The transverse-field Ising model on a rectified triangular prism, at Γ = 1

With Pauli matrices on 9 sites, H = C − Γ Σ Xᵢ and C = Σ J ZᵢZⱼ over 18 bonds:
J = −1 on the path 1–2–…–9, 1–3, 1–5, 1–6, 2–6, 2–7, 3–8, 4–8, 4–9, 5–9, 7–9
Bound the lowest energy E₀.

Bounds are rounded outwards (lower ones down, upper ones up), and the values g(b) are rounded down before they are summed. Errors come from the printed bounds.

C is least, −18, in 2 configurations, such as all up. So −18 − 9×1 = −27 ≤ E₀ ≤ −18. Give each site half of its bonds' energy, of size at most ½Σ|J|. Xᵢ anticommutes with that, so E₀ ≥ −9×√(1² + 2²) ≥ −20.125.

No off-diagonal element is positive, so E₀ ≥ min Hψ/ψ over configurations, for any ψ > 0 (Barta). Take ψ = r^(C/2) with r = 0.63. If flipping site i raises C by 2bᵢ, then Hψ/ψ = Σ g(bᵢ) with g(b) = −b/2 − 0.63ᵇ, which is at least −2.158 at b = 4, −1.397 at 2, −1 at 0, −1.52 at −2, −4.349 at −4. The worst configuration at each value of C:
C | configurations | down spins of the worst | Hψ/ψ
−18 | 2 | {} | 9g(4) ≥ −19.422
−10 | 18 | {1} | 4g(4) + 4g(2) + g(−4) ≥ −18.569
−6 | 64 | {1,2} | 3g(4) + 2g(2) + 2g(0) + 2g(−2) ≥ −14.308
−2 | 150 | {1,4} | g(4) + 4g(2) + 2g(0) + 2g(−4) ≥ −18.444
2 | 192 | {1,2,4} | 3g(2) + 2g(0) + 3g(−2) + g(−4) ≥ −15.1
6 | 86 | {1,4,7} | 6g(0) + 3g(−4) ≥ −19.047
So Barta's bound is E₀ ≥ −19.422.

The eigenvector certifies −19.13144 ≤ E₀ ≤ −19.13143. It has mean X ≈ 0.25, and weight ≈ 0.86 on the 2 minima of C. Optimized Barta and Rayleigh bounds, with sizes counted after symmetry, and errors from that upper end relative to the 1.13143 that it gains below −18:
  log ψ ∝ C (1 parameter): −19.393 (23%) and −18.945 (16%)
  a weight per bond (2 parameters): −19.393 (23%) and −18.953 (16%)
  + ZᵢZⱼ at distance 2 (6 parameters): −19.211 (7.0%) and −19.082 (4.4%)
  + any function of each bᵢ (10 parameters): −19.1395 (0.71%) and −19.1276 (0.34%)
Minimizing ⟨H⟩ subject only to ⟨O†O⟩ ≥ 0 needs no enumeration. It gives −19.306 (15%; 20 moments) with O spanned by 1 and single Paulis, −19.306 (15%; 43 moments) with bond ZZ too and −19.1385 (0.62%; 265 moments, 0.4 s) with all bond strings.

The two simple lower bounds at other fields, each retuned:
Γ | anticommutation ≥ | r | Barta ≥ | E₀ ≤
0.25 | −18.15 | 0.43 | −18.08 | −18.07
3 | −32.45 | 0.831 | −30.88 | −29.24
10 | −91.79 | 0.949 | −91.00 | −90.48